Smearing bounds for a quantum plasma of three species

Point charges Z fill space on a rigid background of charge density −3/(4πr_s³), with Coulomb forces, in Hartree units. We bound the ground-state energy per particle, ε, at r_s = 0.1, 0.3, 2 and 15.

Species | Fixed share | Z | Mass | Statistics
A | 0.5 | 1 | 1 | Bose
B | 0.2 | 3 | 2 | Bose
C | 0.3 | 4 | 4 | Fermi, four flavours

Bounds are rounded outwards (lower ones down, upper ones up), and each species' trial energy is rounded up. Gaps come from the printed numbers.

Following Lieb and Narnhofer, smear each charge over a radius R, with a share Q(y) of it within yR. By Newton's theorem that lowers the repulsion, and with the self-energies Z²α/R added the electrostatic energy is positive. Here α = (1 + ∫₀¹Q²/y² dy)/2. The background costs ZβR²/(2r_s³) more, with β = ∫₀¹y² dQ. The best R = r_s∛(Zα/β) bounds the potential energy by −cZ^(5/3)/r_s, where c = (3/2)∛(α²β).

(a) The density ∝ (1 + 5y²)(1 − y²)²/y has Q = (4/3)y² + 2y⁴ − 4y⁶ + (5/3)y⁸, so Q²/y² = (16/9)y² + (16/3)y⁴ − (20/3)y⁶ − (104/9)y⁸ + (68/3)y¹⁰ − (40/3)y¹² + (25/9)y¹⁴. Then 2α = 1 + 16/27 + 16/15 − 20/21 − 104/81 + 68/33 − 40/39 + 5/27 = 666112/405405, and β = 2/3 + 4/3 − 3 + 4/3 = 1/3. So ∛(α/β) = 1.351 and c ≤ 0.9123.

(b) The density ∝ y(1 + 4y²) has Q = (3/11)y⁴ + (8/11)y⁶, so Q²/y² = (9/121)y⁶ + (48/121)y⁸ + (64/121)y¹⁰. Then 2α = 1 + 9/847 + 16/363 + 64/1331 = 30824/27951, and β = 2/11 + 6/11 = 8/11. So ∛(α/β) = 0.9118 and c ≤ 0.9071.

(c) The density ∝ (1 + 3y³)(1 − y³) has Q = y³ + y⁶ − y⁹, so Q²/y² = y⁴ + 2y⁷ − y¹⁰ − 2y¹³ + y¹⁶. Then 2α = 1 + 1/5 + 1/4 − 1/11 − 1/7 + 1/17 = 33381/26180, and β = 3/5 + 3/4 − 9/11 = 117/220. So ∛(α/β) = 1.062 and c ≤ 0.9003.

The uniform ball has α = β = 3/5 and c = 9/10, the best of these. Here ⟨Z^(5/3)⟩ = 0.5 + 0.2 × 6.2403 + 0.3 × 10.079 = 4.7718, which one radius for all would raise to ∛(⟨Z²⟩²⟨Z⟩) = ∛(7.1² × 2.3) = 4.8762. Ideal Fermi seas bound the kinetic energy by (0.3 × 0.044757)/r_s² = 0.013427/r_s². From above, fermions take the best of a Fermi sea, a polarized one and a polarized determinant of Gaussians on a bcc lattice while bosons take a Bogoliubov state or a bcc crystal of Gaussians. The species are either mixed but independent, or apart in neutral domains, and the table has each one's energy per particle.

r_s | 0.1 | 0.3 | 2 | 15
ε ≥, uniform balls of one radius | −42.55 | −14.48 | −2.191 | −0.2926
ε ≥, (a) | −42.20 | −14.37 | −2.174 | −0.2902
ε ≥, (b) | −41.95 | −14.28 | −2.161 | −0.2886
ε ≥, (c) | −41.62 | −14.18 | −2.145 | −0.2864
ε ≥, uniform balls with R ∝ ∛Z | −41.61 | −14.17 | −2.144 | −0.2863
A mixed | −1.35 (Bogoliubov) | −0.53 (Bogoliubov) | −0.098 (Bogoliubov) | −0.0238 (crystal)
B mixed | −13.18 (Bogoliubov) | −6.21 (crystal) | −1.453 (crystal) | −0.2219 (crystal)
C mixed | −38.60 (crystal) | −17.62 (crystal) | −3.251 (crystal) | −0.4660 (crystal)
ε ≤, mixed | −14.89 | −6.79 | −1.314 | −0.1960
A apart | −2.03 (Bogoliubov) | −0.82 (Bogoliubov) | −0.157 (Bogoliubov) | −0.0339 (crystal)
B apart | −20.04 (Bogoliubov) | −7.68 (crystal) | −2.143 (crystal) | −0.3410 (crystal)
C apart | −43.26 (crystal) | −20.98 (crystal) | −3.984 (crystal) | −0.5762 (crystal)
ε ≤, apart | −18.00 | −8.24 | −1.702 | −0.2580
best gap/(0.9⟨Z^(5/3)⟩/r_s) | 55% | 41% | 21% | 9.9%